An electron and a repulsive charge in a three-quarter ball with a harmonic potential: local-energy bounds

In effective atomic units, H = −½∇² + 1/r + ½r² acts in the 3D continuum region r < 1.5, 0 < φ < 3π/2, with ψ = 0 at r = 1.5 and ψ = 0 on the flat part of the boundary. The wave function is regular at r = 0. Bound E, the lowest level with the angular factor (sin θ)^(2/3) sin(2φ/3), from both sides. Levels are counted within that sector.

Bounds, including intermediate ones, are rounded outwards (lower ones down, upper ones up). Gaps and shortfalls come from the printed numbers.

Since 1/r + ½r² ≥ 1.5, and the lowest level without it is at least 3.653, E ≥ 5.153.

The angular factor is an eigenfunction of the angular Laplacian with eigenvalue −10/9. Put r = 1.5x and write the radial function as r^(2/3) f(x). On 0 < x < 1,
  Hf = [−48x f″ − 160f′ + (144 + 243x³)f]/(216x).
The boundary condition is f(1) = 0. If f > 0 inside, E lies between the extremes of the local energy e = Hf/f (Barta). For e to stay finite, f needs f′(0) = (9/10)f(0) (the cusp) and f″(1) = −(10/3)f′(1).

For f = a₀ + a₁x + a₂x² + a₃x³ that means 9a₀ − 10a₁ = 0, a₀ + a₁ + a₂ + a₃ = 0 and 5a₁ + 13a₂ + 24a₃ = 0, so f = 110 + 99x − 411x² + 202x³ = (1 − x)(110 + 209x − 202x²). Then e = (61744 − 9696x + 8910x² + 16929x³ − 16362x⁴)/(7920 + 15048x − 14544x²), which is least near x = 0.49 and greatest at x = 0, so 5.09 ≤ E ≤ 3859/495.

Degree 5 allows:
  f = (1 − x)(20 + 38x − 9x² − 57x³ + 29x⁴) = 20 + 18x − 47x² − 48x³ + 86x⁴ − 29x⁵,
  f′ = 18 − 94x − 144x² + 344x³ − 145x⁴,
  f″ = −94 − 288x + 1032x² − 580x³,
  216x·Hf = 22144x + 30096x² − 106628x³ + 67798x⁴ − 15597x⁵ − 11664x⁶ + 20898x⁷ − 7047x⁸,
  e = (22144 + 52240x − 54388x² + 13410x³ − 2187x⁴ − 13851x⁵ + 7047x⁶)/(4320 + 8208x − 1944x² − 12312x³ + 6264x⁴).
Expand both polynomials in x^j(1 − x)^(6 − j):
j | numerator | denominator | ratio
0 | 22144 | 4320 | 5.126
1 | 185104 | 34128 | 5.424
2 | 538972 | 103896 | 5.188
3 | 761138 | 148392 | 5.129
4 | 566275 | 104544 | 5.417
5 | 198517 | 34776 | 5.708
6 | 24415 | 4536 | 5.382
The denominators are positive, so f has no other zero and e is a weighted mean of the ratios. Rows 0 and 5, rounded outwards, prove 5.125 ≤ E ≤ 5.709. Subdivision sharpens that to 5.125 ≤ E ≤ 5.513, with e least at x = 0.

The next level in the sector is Δ ≈ 8.39 higher. Polynomials fitted to flatten e about a numerical solution's energy, checked exactly, give:
degree | lower | upper | gap/Δ | seconds
5 | 5.25 | 5.46 | 0.025 | 0.008
7 | 5.342 | 5.355 | 0.0015 | 0.01
9 | 5.34849 | 5.34895 | 5.5e-5 | 0.01
11 | 5.348715 | 5.348727 | 1.4e-6 | 0.02
14 | 5.348721142 | 5.348721164 | 2.6e-9 | 0.03

At E ≈ 5.349 the eigenfunction's series begins 1 + 0.9x − 2.47x² − 1.82x³ + 2.33x⁴ + 1.51x⁵, and f/20 begins 1 + 0.9x − 2.35x² − 2.4x³ + 4.3x⁴ − 1.45x⁵. The printed f of degree 5 has ⟨r⟩ ≈ 0.8699, against 0.8655 for the eigenfunction (both uncertified). Its bounds are 0.046 Δ apart, while its mean energy is only 8.9e-5 Δ above E (from unrounded values). The comparison bound falls short of the best upper bound by 0.023 Δ (potential's minimum).

Local-energy bounds on the same level as the outer wall moves:
outer wall's r | lower | upper
1.05 | 9.5054 | 9.5055
1.35 | 6.2738 | 6.2739
1.5 | 5.3487 | 5.3488
1.95 | 3.8308 | 3.8309